Lower bounds from spin-reflection positivity for a Möbius ladder with 3 rungs in the Hubbard model

The six sites have one orbital each, and the nine bonds are 1–2–3–4–5–6, 1–4, 1–6, 2–5 and 3–6. The Hamiltonian is H = −t Σ hᵢⱼ + U Σ nᵢ↑nᵢ↓, where hᵢⱼ = Σσ (c†ᵢσ cⱼσ + h.c.) hops along a bond. Here t = 1 and U = 12, so energies are in units of t.

E(M) is the lowest energy of this finite lattice model with six electrons and Sᶻ = M, that is, with total spin at least M. We certify these energies and the spin gap.

Bounds are rounded outwards (lower ones down, upper ones up), unless marked ≈. Differences and percentages come from the printed numbers.

Sites 1, 3 and 5 form one sublattice, against three in the other, and we start from half the difference, M = 0. Exchange particles and holes for the down spins, with a sign on one sublattice. A state becomes a 20×20 matrix W, indexed by the occupations a of three up electrons and b of three down holes. H acts as L(W) = TW + WT + D∘W, where T is the spinless hopping, ∘ multiplies entries, and D(a, b) = 36 − 12a·b. The cross term is minus a Gram matrix.

Replacing a Hermitian W by |W| can't raise that term and changes no other, so some lowest state has W₀ ⪰ 0 (Lieb). If W ≻ 0 and L(W) ⪰ eW, then E(0) tr(W₀W) = tr(W₀L(W)) ≥ e tr(W₀W). This matrix form of Barta's bound needs only 20×20 factorizations for 400 amplitudes. The one-electron levels are ±3 and 0 (four times). W = 1 has L(W) = 2T, so the lowest three give e ≈ 2×(−3.000) = −6.000. The best determinant found gives −1.44015 and a converged Lanczos vector −1.79981. Errors below are measured from the latter, as shares of the correlation energy between the two, 0.35966.

The matrix exp(−βT) is a projected spin-density-wave state, and multiplying its entries by exp(−gD), a Gutzwiller factor, keeps it positive. With tr W² = 1 and δ = 10⁻⁷ added to the diagonal, the largest e and the Rayleigh quotient bracket E(0) (a dash is below −100):

β | g = 0 | g = 0.05 | g = 0.1 | g = 0.2 | g = 0.3
0.07 | [−3.9, −1.16] | [−4.8, −0.7] | [−5.3, −0.4] | [−5.8, −0.1] | [−6.0, 0.0]
0.15 | [−2.55, −1.65] | [−3.6, −1.29] | [−4.7, −0.82] | [−5.6, −0.2] | [−5.9, 0.0]
0.2 | [−5.7, −1.58] | [−3.0, −1.50] | [−4.3, −1.02] | [−5.5, −0.3] | [−5.9, −0.1]
0.4 | [−34, 0.0] | [−4.6, −1.63] | [−3.4, −1.50] | [−5.2, −0.6] | [−5.8, −0.1]
0.7 | [–, 2.2] | [−10.5, −1.13] | [−2.9, −1.68] | [−5.2, −0.80] | [−5.9, −0.2]
1.5 | [–, 3.9] | [−15, −0.5] | [−2.9, −1.68] | [−5.3, −0.91] | [−6.0, −0.3]

The best lower bound here, at β = 0.15 and g = 0, errs by 209%, and the best upper bound, at β = 0.7 and g = 0.1, by 33%. Lanczos vectors grown from W = 1 needn't be positive, so δ is tuned for their lower bounds.

steps | least eigenvalue of W | δ | E(0) ≥ | error | E(0) ≤ | error
4 | 0.1 | 0.01 | −2.41 | 170% | −1.687 | 31%

After 6 Lanczos steps, W's eigenvalues begin 0.526, 0.526, 0.232, 0.232 and 0.232. With δ = 10⁻⁷ it proves −1.79982 ≤ E(0) ≤ −1.79981, in <0.01 s. Other sectors go the same way.

M | size of W | free electrons | E(M) ≥ | E(M) ≤ | E(M) − E(M − 1)
0 | 20 | −6.000 | −1.7999 | −1.7998 | –
1 | 15 | −6.000 | −1.5779 | −1.5778 | [0.2219, 0.2221]
2 | 6 | −6.000 | −1.0684 | −1.0683 | [0.5094, 0.5096]
3 | 1 | 0.000 | 0.0000 | 0.0000 | [1.0683, 1.0684]

So the ground state is a singlet, and the lowest state of higher spin is 0.2219 to 0.2221 above it, against 0.000 for free electrons.